Three lower bounds compared for a Coulomb-plus-quadratic potential in three dimensions

(a) A particle in three dimensions has H = −∇² + V with V = r²/20 − 1/r (ħ²/2m = 1). E₀ is its lowest energy. Bound E₀ by a solvable potential, by a factorization and by Temple's inequality.
(b) As in (a), with V = r²/20 − 4/r.
(c) As in (a), with V = r²/20 − 6/r.

Bounds are rounded outwards (lower ones down, upper ones up), and energy variances are rounded up. Gaps, percentages and ratios of misses come from the rounded numbers as printed.

(a) The ground state has no node, so work among radial states. Here ∇²ψ = ψ″ + 2ψ′/r, with weight r².

The Coulomb potential V₀ = −4/(3r) has levels eₙ = −4/(9(n + 1)²). Since
  r(V − V₀ − 1/3) = r³/20 − r/3 + 1/3 = (r − 3/2)²(r/20 + 71/480) + (1/480)(r − 1/2)² ≥ 0
min–max gives E₀ ≥ −4/9 + 1/3 = −1/9.

For real W(r), integrating ‖ψ′ + Wψ‖² by parts gives H = A†A + U, with A = d/dr + W and U = V + div W − W², where div W = W′ + 2W/r (it is enough to treat ψ that vanish near r = 0). As A†A ≥ 0, E₀ ≥ inf U, and a number lies under U if the difference can be written with no negative term. With W = kr + b + a/r, U = (1/20 − k²)r² − 2bkr − 2ak − b² + 3k + (−2ab + 2b − 1)/r + (a − a²)/r², and inf U is largest near a = 0.0249, b = 0.445 and k = 0.155. For W = 3r/20 + 9/20 + 1/(40r),
  div W = 9/20 + 9/(10r) + 1/(40r²) and W² = 9r²/400 + 27r/200 + 21/100 + 9/(400r) + 1/(1600r²)
  U = 11r²/400 − 27r/200 + 6/25 − 49/(400r) + 39/(1600r²)
  r²(U − 3/125) = 11r⁴/400 − 27r³/200 + 27r²/125 − 49r/400 + 39/1600 = (r − 2)²[(11/400)(r − 5/11)² + 7/22000] + 3r/2000 + 3/8000 ≥ 0
so E₀ ≥ 3/125 = 0.024.

Let E₁ be the next level in this sector. The Coulomb potential V₀ = −3/r has levels eₙ = −9/(4(n + 1)²). Since
  r(V − V₀ − 16/15) = r³/20 − 16r/15 + 2 = (r − 8/3)²(r/20 + 4/15) + 14/135 ≥ 0
min–max gives E₁ ≥ −9/16 + 16/15 = 121/240 > 1/2. If E₁ ≥ ρ, then (H − E₀)(H − ρ) ≥ 0, so a state of mean energy η < ρ and variance σ² gives Temple's bounds η − σ²/(ρ − η) ≤ E₀ ≤ η.

For ψ = (1 + r/2)φ with φ = e^(−r), Hψ = (r³/40 + r²/20 − r/2 + 1/2)φ. Averaging over the normalized φ², ⟨rⁿ⁺¹⟩/⟨rⁿ⟩ = (n + 3)/2, so ⟨r⟩ = 3/2, ⟨r²⟩ = 3, ⟨r³⟩ = 15/2, ⟨r⁴⟩ = 45/2, ⟨r⁵⟩ = 315/4 and ⟨r⁶⟩ = 315. Then
  ‖ψ‖² = ⟨r²/4 + r + 1⟩ = 3/4 + 3/2 + 1 = 13/4
  (ψ, Hψ) = ⟨r⁴/80 + r³/20 − r²/5 − r/4 + 1/2⟩ = 9/32 + 3/8 − 3/5 − 3/8 + 1/2 = 29/160
  ‖Hψ‖² = ⟨r⁶/1600 + r⁵/400 − 9r⁴/400 − r³/40 + 3r²/10 − r/2 + 1/4⟩ = 63/320 + 63/320 − 81/160 − 3/16 + 9/10 − 3/4 + 1/4 = 1/10
so η = (29/160)/(13/4) = 29/520 and σ² = (1/10)/(13/4) − (29/520)² < 0.0277. Thus E₀ ≥ 29/520 − 0.0277/(1/2 − 29/520) > −0.007.

So 0.024 ≤ E₀ ≤ 0.056, a gap of 5.5% of the kinetic energy (0.582). Numerically (uncertified) E₀ ≈ 0.0401. On the same scale the lower bounds −0.112, 0.024 and −0.007 miss it by 26%, 2.8% and 8.1%, and the upper by 2.7%. Here the factorization comes 0.0471/0.0161 ≈ 2.9 times closer than Temple's inequality.

(b) The Coulomb potential V₀ = −201/(50r) has levels eₙ = −40401/(10000(n + 1)²). Since
  r(V − V₀ − 1/20) = r³/20 − r/20 + 1/50 = (r − 1/2)²(r/20 + 3/160) + (1/32)(r − 7/10)² ≥ 0
min–max gives E₀ ≥ −40401/10000 + 1/20 = −39901/10000.

With W = br + a, U = (1/20 − b²)r² − 2abr + 3b − a² + (2a − 4)/r, and inf U is largest near a = 2.00 and b = 0.0185. For W = r/50 + 2,
  div W = 3/50 + 4/r and W² = r²/2500 + 2r/25 + 4
  U = 31r²/625 − 2r/25 − 197/50
  U + 298/75 = 31r²/625 − 2r/25 + 1/30 = (6/125)(r − 5/6)² + r²/625 ≥ 0
so E₀ ≥ −298/75 > −3.97334.

The Coulomb potential V₀ = −4/r has levels eₙ = −4/(n + 1)². Since
  V − V₀ = r²/20 ≥ 0
min–max gives E₁ ≥ −1.

For ψ = φ = e^(−2r), (H + 4)ψ = (r²/20)φ. Averaging over the normalized φ², ⟨rⁿ⁺¹⟩/⟨rⁿ⟩ = (n + 3)/4, so ⟨r²⟩ = 3/4 and ⟨r⁴⟩ = 45/32. Then
  (ψ, (H + 4)ψ) = ⟨r²/20⟩ = 3/80
  ‖(H + 4)ψ‖² = ⟨r⁴/400⟩ = 9/2560
so η = −4 + 3/80 = −317/80 and σ² = 9/2560 − (3/80)² = 27/12800. Thus E₀ ≥ −317/80 − (27/12800)/(−1 + 317/80) = −10019/2528 > −3.96322.

So −3.96322 ≤ E₀ ≤ −3.96250, a gap of 0.018% of the kinetic energy (4.07). Numerically (uncertified) E₀ ≈ −3.963093. On the same scale the lower bounds −3.99010, −3.97334 and −3.96322 miss it by 0.66%, 0.25% and 0.0031%, and the upper by 0.015%. Here Temple's inequality comes 0.010247/0.000127 ≈ 81 times closer than the factorization.

(c) The isotonic potential V₀ = r²/25 − 6/(25r²) has levels eₙ = (1/5)(4n + 11/5). Since
  r²(V − V₀ + 75/2) = r⁴/100 + 75r²/2 − 6r + 6/25 = (75/2)(r − 2/25)² + r⁴/100 ≥ 0
min–max gives E₀ ≥ 11/25 − 75/2 = −1853/50.

With W = br + a, U = (1/20 − b²)r² − 2abr + 3b − a² + (2a − 6)/r, and inf U is largest near a = 3.00 and b = 0.00831. For W = r/150 + 3,
  div W = 1/50 + 6/r and W² = r²/22500 + r/25 + 9
  U = 281r²/5625 − r/25 − 449/50
  U + 17977/2000 = 281r²/5625 − r/25 + 17/2000 = (4/85)(r − 17/40)² + 277r²/95625 ≥ 0
so E₀ ≥ −17977/2000 = −8.9885.

The Coulomb potential V₀ = −6/r has levels eₙ = −9/(n + 1)². Since
  V − V₀ = r²/20 ≥ 0
min–max gives E₁ ≥ −9/4.

For ψ = φ = e^(−3r), (H + 9)ψ = (r²/20)φ. Averaging over the normalized φ², ⟨rⁿ⁺¹⟩/⟨rⁿ⟩ = (n + 3)/6, so ⟨r²⟩ = 1/3 and ⟨r⁴⟩ = 5/18. Then
  (ψ, (H + 9)ψ) = ⟨r²/20⟩ = 1/60
  ‖(H + 9)ψ‖² = ⟨r⁴/400⟩ = 1/1440
so η = −9 + 1/60 = −539/60 and σ² = 1/1440 − (1/60)² = 1/2400. Thus E₀ ≥ −539/60 − (1/2400)/(−9/4 + 539/60) = −87103/9696 > −8.983396.

So −8.983396 ≤ E₀ ≤ −8.983333, a gap of 0.00070% of the kinetic energy (9.03). Numerically (uncertified) E₀ ≈ −8.9833879. On the same scale the lower bounds −37.060000, −8.988500 and −8.983396 miss it by 311%, 0.057% and under 0.0001%, and the upper by 0.00061%.